The monomer–dimer gas on the dual bow-tie lattice with two types of bond

The infinite dual bow-tie lattice has sites A, B and C in each cell (r₁,r₂). With a bare letter meaning cell 0, the bonds of type 1 are the translates of A–B, A–B(1,0) and A–C(0,−1); those of type 2 are the translates of B–C and B–C(−1,0). Dimers cover bonds, no two sharing a site, with activity z on type 1 and 2z on type 2, where z = 1/2. Bound the pressure p = lim (ln Z)/N per site.

Bounds are rounded outwards (lower ones down, upper ones up). Gaps and percentages come from the printed numbers.

By Heilmann–Lieb the matching polynomial's roots are real, with squares x ≤ 4×5 = 20, as a path continues along bonds of total weight at most 5. So p is the mean of g(x) = ½ ln(1 + (1/2)x), whose derivatives alternate in sign. By Godsil, ⟨xᵏ⟩ counts closed walks of length 2k on the tree of self-avoiding paths, each outward step weighted by its activity over z.

From A, the paths of 1, 2, … steps weigh 3, 14, 44, 130, 412, and the closed walks of 2, 4, … steps 3, 3² + 2×5 + 4 = 23, 3³ + 2×3×14 + 2×5² + 4² + 44 = 221, then 2311 and 25241.
From B, the paths of 1, 2, … steps weigh 6, 16, 58, 164, 522, and the closed walks of 2, 4, … steps 6, 6² + 2×2 + 2×2×3 = 52, 6³ + 2×6×16 + 2×2² + 2×2×3² + 58 = 510, then 5330 and 57882.
From C, the paths of 1, 2, … steps weigh 5, 18, 50, 172, 514, and the closed walks of 2, 4, … steps 5, 5² + 2 + 2×2×4 = 43, 5³ + 2×5×18 + 2² + 2×2×4² + 50 = 423, then 4429 and 48151.
With one ring of 4 bonds per cell, of total weight 4, the mean first departs from that on the tree of all non-reversing paths at k = 4: 4034 − 8×4/3 = 12070/3.

For k = 0, 1, …, the moments mₖ = ⟨xᵏ⟩ begin 1, 14/3, 118/3, 1154/3, 12070/3, 43758, 1465306/3, 16665166/3. The means of (20 − x)xᵏ begin 46/3, 54, 402, 3670, 110126/3, 1160174/3.

A Gauss, Radau or Lobatto rule replaces the spectrum by a few weighted nodes with the same moments up to order K, fixing none, one or both ends of x's range as nodes. The others are the roots of a polynomial that is orthogonal under the weight which vanishes at those ends. The rule integrates a Hermite interpolant of g, whose remainder has one sign, so rules with a node at 0 give lower bounds and the others upper bounds.
K = 1: Lobatto gives (23/30) g(0) + (7/30) g(20), so p ≥ 0.279.
   Gauss gives g(14/3), so p ≤ 0.602.
K = 2: Radau gives (79/177) g(0) + (98/177) g(59/7), so p ≥ 0.457.
   Radau gives 0.9305 g(81/23) + (79/1137) g(20) ≈ 0.4725 + 0.0833, so p ≤ 0.556.
K = 3: Lobatto gives (406/1005) g(0) + 0.5777 g(67/9) + (31/1695) g(20) ≈ 0 + 0.448 + 0.022, so p ≥ 0.470.
   Gauss, from the roots of 79x² − 905x + 1116, gives 0.6228 g(1.406) + 0.3772 g(10.05) ≈ 0.166 + 0.339, so p ≤ 0.505.
K = 4: Radau, from the roots of 93x² − 1367x + 3856, gives (851/2892) g(0) + 0.42628 g(3.807) + 0.27946 g(10.89) ≈ 0 + 0.227 + 0.260, so p ≥ 0.487.
   Radau, from the roots of 609x² − 6481x + 6858, gives 0.5852 g(1.192) + 0.4101 g(9.450) + 0.004695 g(20) ≈ 0.137 + 0.358 + 0.006, so p ≤ 0.501.
K = 5: Lobatto, from the roots of 762x² − 10561x + 26833, gives 0.2748 g(0) + 0.41436 g(3.3510) + 0.30963 g(10.509) + 0.001220 g(20) ≈ 0 + 0.20389 + 0.28382 + 0.00146, so p ≥ 0.4891.
   Gauss, from the roots of 5106x³ − 91895x² + 404647x − 237924, gives 0.46346 g(0.69278) + 0.322079 g(5.89518) + 0.214460 g(11.4095) ≈ 0.06892 + 0.22112 + 0.20404, so p ≤ 0.4941.
K = 6: Radau, from the roots of 118962x³ − 2522865x² + 15040469x − 21375748, gives 0.2180 g(0) + 0.3480 g(2.070) + 0.2644 g(7.392) + 0.16956 g(11.746) ≈ 0 + 0.1236 + 0.2045 + 0.1634, so p ≥ 0.4915.
   Radau, from the roots of 2986254x³ − 51244455x² + 210048023x − 110991816, gives 0.44183 g(0.61832) + 0.31829 g(5.3903) + 0.23957 g(11.151) + 0.00031133 g(20) ≈ 0.0595 + 0.2080 + 0.2256 + 0.0004, so p ≤ 0.4935.

Gaps are relative to the last row's midpoint, p ≈ 0.492, and some odd K are skipped.
K | p ≥ | p ≤ | gap/p
6 | 0.4915 | 0.4935 | 0.41%
7 | 0.49179 | 0.49260 | 0.16%
8 | 0.49218 | 0.49251 | 0.067%
10 | 0.492296 | 0.492353 | 0.012%
12 | 0.492314 | 0.492325 | 0.0022%
14 | 0.4923176 | 0.4923197 | 0.00043%
These rules and 14 exact moments took 0.1 s. The Mayer series begins 7/6 − 59/24 + 577/72 − 6035/192 ≈ −24.71, with growing terms. Over a range of z, K = 8 gives:
z | p ≥ | p ≤
1/8 | 0.203168 | 0.203170
1/4 | 0.327203 | 0.327227
1/2 | 0.49218 | 0.49251
1 | 0.6950 | 0.6974
2 | 0.9289 | 0.9386
5 | 1.271 | 1.307

The covered share of the sites is ρ = ⟨zx/(1 + zx)⟩. Its derivatives in x alternate too, and the rules without the top node are Padé approximants. These are the first few.
ρ ≤ 14z/(3 + 14z) = 0.7000
ρ ≥ 98z/(21 + 177z) ≥ 0.4474
ρ ≤ (1106z + 3348z²)/(237 + 2715z + 3348z²) ≤ 0.5717
ρ ≥ (1302z + 8164z²)/(279 + 4101z + 11568z²) ≥ 0.5155
ρ ≤ (71484z + 684022z² + 713772z³)/(15318 + 275685z + 1213941z² + 713772z³) ≤ 0.5422
K = 14 gives 0.534126 ≤ ρ ≤ 0.534148. The Bethe approximation, which ignores rings, gives p ≈ 0.49191, and that lies 0.083% of p below the lower bound.